Heat-bath dynamics of the paths of a 3-state Markov chain

A doubly infinite sequence of the letters a, b, c is a stationary Markov chain, whose transition matrix is [[2,2,1], [3,2,0], [2,2,1]]/5. At rate 1 each site is redrawn given all the others. Bound the generator's gap Δ in equilibrium.

All bounds are rounded outwards (lower ones down, upper ones up). The percentage width comes from the printed bounds, as does the percentage after “at least”, which is rounded down.

Minus the generator is H = Σhᵢ, with projectors hᵢ = 1 − (conditional average over site i). In each context, with a dot for that site, the odds of a:b:c are
2:3:1 in a·a c·a
2:2:1 in a·b c·b
2:0:1 in a·c c·c
1:1:0 in b·a
3:2:0 in b·b
Elsewhere its value is forced.
The moves connect all fillings of 2 or more sites, so only constants are invariant.

Path coupling gives Δ ≥ κ if a one-site difference between two copies always heals faster, by κ, than it spreads. The same update rule extends to forbidden configurations, so the copies may pass through those. The difference heals at rate 1, and spreads at the total variation by which it shifts a neighbour's law. When the site beyond is a, b, c, that is:
difference | left | right | worst total
a/b | 1/10, 1/10, 1/10 | 1/6, 1/5, 1/3 | 13/30
a/c | 1/2, 1/2, 1/2 | 0, 0, 0 | 1/2
b/c | 2/5, 2/5, 2/5 | 1/6, 1/5, 1/3 | 11/15
So κ = 1 − 11/15 = 4/15.

H² is H plus anticommutators, and only nearby ones can be negative. They obey {hᵢ,hⱼ} ≥ −c(hᵢ + hⱼ), with c the largest canonical correlation below 1 between the two sites, given the rest. The leading cases, one for each nonzero value:
context | joint weights | c²
a··a | [[4,6,2], [6,6,0], [2,3,1]] | 1/12
a··b | [[4,4,2], [6,4,0], [2,2,1]] | 1/10
a··c | [[4,0,2], [6,0,0], [2,0,1]] | 1/6
So c ≤ 0.409: H² ≥ (1 − 2c)H gives Δ ≥ 0.182.

The transfer matrix on a, b, c is [[2,2,1], [3,2,0], [2,2,1]]/5. From x²(x − 1) = 0 its top eigenvalue is 1, with left vector (12, 10, 3) and right (1, 1, 1). So P(aa) = 24/125, P(ab) = 24/125, P(ac) = 12/125, P(ba) = 6/25, P(bb) = 4/25, P(ca) = 6/125, P(cb) = 6/125, P(cc) = 3/125.

Upper bounds. A test function Σₓe^(ikx)uₓ gives Δ ≤ f/S, its Dirichlet form over its variance, per site. Below, [w] is 1 where the string w occurs and 0 elsewhere. For u = [a] at k = π, f sums probability × rate × |change|² over one direction of each move that contributes: (c→a)a 6/125 × 1/3 × 1; (c→a)b 6/125 × 2/5 × 1; (c→a)c 3/125 × 2/3 × 1; a(b→a)a 72/625 × 1/3 × 1; a(b→a)b 48/625 × 2/5 × 1; b(b→a)a 12/125 × 1/2 × 1; b(b→a)b 8/125 × 3/5 × 1; c(b→a)a 18/625 × 1/3 × 1; c(b→a)b 12/625 × 2/5 × 1. S is the Fourier sum of the covariances at all distances, and both come from unrounded values. The best few distinct bounds from each length of string, with k the best multiple of π/2 or π/3 for each u:
u | mean | covariance at distance 0, 1, … | k | S | f | Δ ≤
[a] | 12/25 | 156/625, −24/625, 0 | π | 204/625 | 28/125 | 35/51
[a] − [b] | 2/25 | 546/625, −54/625, 0 | π | 654/625 | 491/625 | 491/654
[a] − [c] | 9/25 | 294/625, −36/625, 0 | π | 366/625 | 263/625 | 263/366
[b] − [c] | 7/25 | 276/625, 36/625, 0 | 0 | 348/625 | 248/625 | 62/87
[ac] | 12/125 | 0.0868, −144/15625, −24/15625 | π/3 | 0.079104 | 246/3125 | 205/206
[ba] | 6/25 | 114/625, −36/625, 0 | π | 186/625 | 189/625 | 63/62
[aba] | 72/625 | 0.102, −0.0133, 0.0144 | π | 63144/390625 | 13968/78125 | 970/877
[bab] | 12/125 | 0.0868, −144/15625, 216/15625 | π | 2076/15625 | 504/3125 | 210/173
Optimizing u on 2, 3, 4, 5, 6 sites (5, 13, 34, 89, 233 parameters, 0.3 s) gives Δ ≤ 0.6807, 0.678562, 0.678556, 0.678556, 0.678556.

Lower bounds. Let εₘ be the least nonzero level of m consecutive terms with the worst fixed boundary. Terms more than 1 apart commute, so their products are ≥ 0, and ‖h‖ ≤ 1. Squaring the block and adding its translates, as Knabe did, then gives Δ ≥ (mεₘ − 1)/(m − 1). Gosset and Mozgunov's weights j(m + 1 − j) on the terms give (28/27)(ε₆ − 3/28) at m = 6. A semidefinite program also finds a γ for which H² − γH splits into positive m-term pieces and positive distant products, so Δ ≥ γ.
m | largest matrix | εₘ ≥ | that boundary | Knabe | Gosset–Mozgunov | unknowns in the program | γ | seconds
2 | 8 | 0.5917 | a…c | 0.1834 | 0.1834 | 16 | 0.655 | 0.04
3 | 21 | 0.5917 | a…c | 0.387 | 0.405 | 155 | 0.678479 | 0.07
4 | 55 | 0.5917 | a…c | 0.4556 | 0.466 | 1180 | 0.678555 | 0.6
5 | 144 | 0.5917 | a…c | 0.489 | 0.490 | – | not run | 0.05
6 | 377 | 0.5917 | a…c | 0.510 | 0.502 | – | not run | 0.4

So 0.678555 ≤ Δ ≤ 0.678556, a width of under 0.001% of the upper bound. The level ε₆ ≤ 0.5918, with ≈0, ≈0, ≈0, ≈0, 50, 50% of its energy on successive terms (averaged over its degenerate states), lies at least 12% below Δ: the ends put it inside the bulk gap.